Exactly solvable pieces for the spin-5/2 Heisenberg model on the trellis lattice, J = (1, 1, −1)

Spins 5/2 sit on the infinite trellis lattice (3³.4²). Its 2D cell has two sites (A1, A2), and A1(1,0) is A1 shifted by (1,0) cells. Each cell's five bonds form three symmetry classes:
class 1, J₁ = 1: A1–A1(1,0), A2–A2(1,0) (making chains)
class 2, J₂ = 1: A1–A2, A1–A2(1,0) (making chains)
class 3, J₃ = −1: A1–A2(0,1) (making dimers)
H = Σ J Sᵢ·Sⱼ counts each bond once, with ħ = 1. Bound the ground-state energy per site, e.

Decimal bounds are rounded outwards (lower ones down, upper ones up). Gaps and percentages come from the printed numbers.

Let cₖ be the mean of ⟨S·S⟩ over class k. The classes have 1, 1 and 1/2 bonds per site, so e = c₁ + c₂ − (1/2)c₃. An operator inequality on a small piece, averaged over its symmetry copies, constrains c₁, c₂ and c₃ in any state. Minimizing e under such constraints gives a lower bound. A piece's sites are numbered as listed, and a sum of spins shares its letter with its quantum number.

Single bonds allow −35/4 ≤ c₁, c₂, c₃ ≤ 25/4, so e ≥ −165/8, with the optimum c = (−35/4, −35/4, 25/4).

Stars.
(a) On the four-arm star {A1, A2, A1(1,0), A1(−1,0), A2(1,0)}, K = S₂+S₃+S₄+S₅ and T = S₁+K give S₁·K = (1/2)T(T+1) − (1/2)K(K+1) − 35/8, with minimum −55/2 at (K, T) = (10, 15/2) (next −25 at (9, 13/2), then −45/2 at (8, 11/2)). Its bonds 1–3, 1–4 (class 1) and 1–2, 1–5 (class 2) give 2c₁ + 2c₂ ≥ −55/2, which the last optimum's −35 violates.
By c₃ ≤ 25/4 and (a), e = (1/2)(−c₃) + (1/2)(2c₁ + 2c₂) ≥ −25/8 − 55/4 = −135/8, now at c = (−25/4, −15/2, 25/4).

Simplices.
(b) On the triangle {A1, A2, A2(1,0)}, T = S₁+S₂+S₃ gives S₁·S₂ + S₁·S₃ + S₂·S₃ = (1/2)T(T+1) − 105/8, with minimum −51/4 at T = 1/2 (next −45/4 at 3/2, then −35/4 at 5/2). Its bonds 2–3 (class 1) and 1–2, 1–3 (class 2) give c₁ + 2c₂ ≥ −51/4, which the last optimum's −85/4 violates.
The new optimum also rests on a piece of an earlier kind.
(c) On the two-arm star {A1, A1(1,0), A1(−1,0)}, K = S₂+S₃ and T = S₁+K give S₁·K = (1/2)T(T+1) − (1/2)K(K+1) − 35/8, with minimum −15 at (K, T) = (5, 5/2) (next −25/2 at (4, 3/2), then −23/2 at (5, 7/2)). Its two bonds of class 1 give 2c₁ ≥ −15, which the last optimum's −25/2 satisfies.
By c₃ ≤ 25/4, (c) and (b), e = (1/2)(−c₃) + (1/4)(2c₁) + (1/2)(c₁ + 2c₂) ≥ −25/8 − 15/4 − 51/8 = −53/4, now at c = (−15/2, −21/8, 25/4).

Complete multipartite pieces gain nothing, as c = (−15/2, −21/8, 25/4) still satisfies both inequalities kept for these pieces: 2c₁ + 2c₂ ≥ −30, from equal weights on the square {A1, A2, A1(−1,0), A2(1,0)} (opposite corners first); and 2c₁ + 2c₃ ≥ −30, from equal weights on the square {A1, A2(1,1), A1(1,0), A2(0,1)} (opposite corners first).

Pieces with weighted inner bonds.
(d) On the 5-site piece {A1, A1(1,0), A1(−1,0), A2, A2(1,0)}, K = S₄+S₅, L = S₂+S₃+K and T = S₁+L give 4S₁·L + 5S₄·S₅ = 2T(T+1) − 2L(L+1) + (5/2)K(K+1) − 245/4, with minimum −435/4 at (K, L, T) = (1, 6, 7/2) and (2, 7, 9/2) (next −415/4 at (0, 5, 5/2) and (3, 8, 11/2)). Its bonds 1–2, 1–3, 4–5 (class 1) and 1–4, 1–5 (class 2), counted with their weights, give 13c₁ + 8c₂ ≥ −435/4, which the last optimum's −237/2 violates.
(e) On the bow tie {A1, A2, A1(−1,0), A1(1,0), A2(1,0)}, K = S₂+S₃, L = S₄+S₅, M = K+L and T = S₁+M give 8S₁·M + 5S₄·S₅ + 5S₂·S₃ = 4T(T+1) − 4M(M+1) + (5/2)L(L+1) + (5/2)K(K+1) − 245/2, with minimum −335/2 at (K, L, M, T) = (3, 3, 6, 7/2), (3, 4, 7, 9/2) and (4, 4, 8, 11/2) (next −325/2), up to swapping like groups of sites. Its bonds 1–3, 1–4 (class 1) and 1–2, 1–5, 2–3, 4–5 (class 2), counted with their weights, give 16c₁ + 26c₂ ≥ −335/2, which the last optimum's −753/4 violates.
By c₃ ≤ 25/4, (d) and (e), e = (1/2)(−c₃) + (1/21)(13c₁ + 8c₂) + (1/42)(16c₁ + 26c₂) ≥ −25/8 − 145/28 − 335/84 = −295/24, now at c = (−85/12, −25/12, 25/4).

Trial states give upper bounds.
Point the spins in a plane, with A1 at 0°, A2 at 105°, and turn them by 150° and 255° per cell along the two axes. Then c₁ = (25/4)cos 150°, c₂ = (25/4)cos 105° and c₃ = (25/4)cos 0°, so e ≤ −10.1552.
Put the whole cell up, reversing with each step along the first axis. Then 2 of 2, 1 of 2 and 0 of 1 bonds are antiparallel, so c = (−25/4, 0, 25/4) and e ≤ −75/8 = −9.375.
On each antiparallel bond, with i up and j down, now apply exp(−2iθ SˣᵢSʸⱼ), and write s = sin θ, u = cos θ. These gates commute, and a partner of spin S shortens a site's mean spin by u^(2S). Summing 2S over a site's partners gives m = 15. With g = uᵐ⁻¹, a gated bond's ⟨S·S⟩ is multiplied by gᵢgⱼ + s(gᵢ + gⱼ), and any other's by u^(2S) for each partner that its ends don't share:
  c₁ = −(25/4)u²⁸ − (25/2)su¹⁴
  c₂ = (25/8)u¹⁰ − (25/8)u²⁸ − (25/4)su¹⁴
  c₃ = (25/4)u³⁰
At s = 0.06, c ≈ (−6.6736, −0.2676, 5.9209) and e ≤ −9.9016.

Each row keeps the pieces above it, except in the last column. Gaps run from the exact fractions above to the −10.1552 of the coplanar state, relative to its magnitude.
pieces added | inequalities kept for these pieces (the strongest for each left side) | e ≥ | gap | e ≥ from these and single bonds
single bonds | 6 | −20.6250 | 103% | −20.6250
stars | 13 | −16.8750 | 66% | −16.8750
simplices | 1 | −13.2500 | 30% | −13.8750
complete multipartite pieces | 2 | −13.2500 | 30% | −18.1250
pieces with weighted inner bonds | 146 | −12.2917 | 21% | −12.2917
The last column also rests on:
  for simplices, e = (1/2)c₁ + (1/2)(−c₃) + (1/2)(c₁ + 2c₂) ≥ −35/8 − 25/8 − 51/8 = −111/8
  for complete multipartite pieces, e = (1/2)(−c₃) + (1/2)(2c₁ + 2c₂) ≥ −25/8 − 15 = −145/8
Of the inequalities kept in all rows together, 155 aren't printed above, as no bound in the table needs them.

So −12.2917 ≤ e ≤ −10.1552. The coplanar state, with c ≈ (−5.41266, −1.61762, 6.25), leaves slack 0 in c₃ ≤ 25/4, 25.4445 in (d) and 38.8393 in (e). Multiplied by 1/2, 1/21 and 1/42, that is 0%, 57% and 43% of the gap of 2.1365. With e ≤ −10.1552, single bonds and the lettered inequalities force −7.500 ≤ c₁ ≤ −1.528; −5.502 ≤ c₂ ≤ 0.470; c₃ ≥ 1.977.